Ising model on the layered tetragonal lattice, with J₁, J₂, J₄, Y and h

The infinite layered tetragonal lattice consists of the integer points (x, y, z), with metric R² = 2x² + 2y² + 3z². Each site has a spin σ = ±1, and H = Σ J σᵢσⱼ + Σ Y σᵢσⱼσₖσₗ − Σ h σᵢ, counting each pair once, with couplings labelled by symmetry class. Y acts on every image of the square (0,0,0), (1,0,0), (0,1,0), (1,1,0) (1 per site).

class | R² | example | pairs per site
1 | 2 | (0,0,0) to (1,0,0) | 2
2 | 3 | (0,0,0) to (0,0,1) | 1
4 | 5 | (0,0,0) to (1,0,1) | 4

Bound the ground-state energy per site, E₀, for (J₁, J₂, J₄, Y, h) = (3, 1, 1, 1, 20), (3, 1, 3, −1, 36) and (3, −2, 1, 1, 1).

With spatial averages M = ⟨σ⟩, C = ⟨σᵢσⱼ⟩ and U = ⟨σᵢσⱼσₖσₗ⟩, the energy per site is E = 2J₁C₁ + J₂C₂ + 4J₄C₄ + YU − hM. An inequality that holds in every state of a small cluster can be averaged over all the cluster's symmetry images. That makes it a linear constraint on these moments in any configuration, periodic or not. Below, a, b, c, … are the values on a cluster's sites, in order, and brackets give the classes of their pairs. Each step adds a constraint that the last optimum violates, and minimizes E again. The steps were picked from a wider search, with the final certificate known.

For (3, 1, 1, 1, 20), E = −20M + 6C₁ + C₂ + 4C₄ + U. Term by term, E ≥ −32 at the moments (M, C₁, C₂, C₄, U) = (1, −1, −1, −1, −1).
On the pair a (0,0,0), b (1,0,0) [in class 1], L₁ = ⟨(1−a)(1−b)⟩ = 1 − 2M + C₁ ≥ 0. It was −2 at the last optimum; now linear programming gives E ≥ −20 at (1, 1, −1, −1, −1).
On (0,0,0), (1,0,1) [in class 4], L₂ = ⟨(1−a)(1−b)⟩ = 1 − 2M + C₄ ≥ 0. It was −2; now E ≥ −12 at (1, 1, −1, 1, −1).
On (0,0,0), (0,0,1) [in class 2], L₃ = ⟨(1−a)(1−b)⟩ = 1 − 2M + C₂ ≥ 0. It was −2, but (0, −1, −1, −1, −1) still reaches −12.
On the right triangle a (0,0,0), b (1,0,0), c (0,0,1) [ab in class 1; ac in 2; bc in 4], ⟨(a+b+c)²⟩ = 3 + 2C₁ + 2C₂ + 2C₄ ≥ 1, as the sum is odd, so L₄ = 1 + C₁ + C₂ + C₄ ≥ 0. It was −2; now E ≥ −34/3 at (1/3, −1/3, −1/3, −1/3, −1).
On the rectangle a (0,0,0), b (1,0,0), c (0,0,1), d (1,0,1) [ab, cd in 1; ac, bd in 2; ad, bc in 4], ⟨(a+b+c+d−1)²⟩ = 5 − 8M + 4C₁ + 4C₂ + 4C₄ ≥ 1, so L₅ = 1 − 2M + C₁ + C₂ + C₄ ≥ 0. It was −2/3; now E ≥ −11 at (1/2, 0, 0, 0, −1).
The certificate is E + 11 = (11/2)L₁ + (7/2)L₂ + (1/2)L₃ + (1/2)L₅ + (1 + U), in which no term is negative. From above, a search of periodic cells suggests σ = −1 only at (0,0,0), with periods (1,1,1), (1,−1,1), (−1,1,1) (4-site cell). Per cell 4 of 8, 2 of 4 and 8 of 16 pairs are antiparallel, which matches the optimum, so E₀ = −11.
Relative to the ordering energy (a uniformly random configuration’s energy minus this one’s), 11, the gap went 191%, 82%, 9.1%, 9.1%, 3.0%, 0, and dropping one constraint reopens it to 100% (L₁), 64% (L₂), 9.1% (L₃) or 3.0% (L₅). For general couplings the multipliers are (4J₁ − 2J₂ − 8J₄ + h)/4 on L₁, (8J₄ + h − 4J₁ − 2J₂)/4 on L₂, (2J₂ + h − 4J₁ − 8J₄)/4 on L₃, (4J₁ + 2J₂ + 8J₄ − h)/4 on L₅ and Y on (1 + U). Varying J₄ alone, the proof holds for 3/4 ≤ J₄ ≤ 5/4.

For (3, 1, 3, −1, 36), E = −36M + 6C₁ + C₂ + 12C₄ − U. With L₁ to L₅, E ≥ −19 at (1/2, 0, 0, 0, 1).
The certificate is E + 19 = (11/2)L₁ + (23/2)L₂ + (1/2)L₃ + (1/2)L₅ + (1 − U). Take σ = −1 only where 2x + 2y + z ≡ 0 mod 4 (4-site cell). Per cell 4 of 8, 2 of 4 and 8 of 16 pairs are antiparallel, which matches the optimum, so E₀ = −19.
Relative to the ordering energy, 19, dropping one constraint reopens the gap to 58% (L₁), 121% (L₂), 5.3% (L₃) or 1.8% (L₅). The simpler choice of σ = −1 only where x + y ≡ 0 mod 2 (2-site cell) has moments (0, −1, 1, −1, 1), so the certificate's nonzero term is L₃ = 2, and it lies (1/2)·2 = 1 above the lower bound.

For (3, −2, 1, 1, 1), E = −M + 6C₁ − 2C₂ + 4C₄ + U. With L₁ to L₅, E ≥ −13 at (0, −1, 1, −1, −1).
On the square a (0,0,0), b (1,0,0), c (0,1,0), d (1,1,0), add these lines, whose means follow the arrows:
  ab + ac + bd + cd → 4C₁
  2abcd → 2U
Over 2⁴ states the least sum is −2, so L₆ = 1 + 2C₁ + U ≥ 0. It was −2; now E ≥ −11 at (0, −1, 1, −1, 1).
The certificate is E + 11 = (1/2)L₁ + L₆ + (7/2)(1 + C₁) + 2(1 − C₂) + 4(1 + C₄). Take σ = −1 only where x + y ≡ 0 mod 2 (2-site cell). Per cell 4 of 4, 0 of 2 and 8 of 8 pairs are antiparallel, which matches the optimum, so E₀ = −11.
Relative to the ordering energy, 11, the gap went 18%, 0, and dropping one constraint reopens it to 18% (L₆). Dropping just L₁ costs nothing. As M = −(1/2)L₁ + (1/2)(1 + C₁), any configuration within ε of E₀ has −ε ≤ M ≤ (1/7)ε.

The searches whose results were kept took 1 s.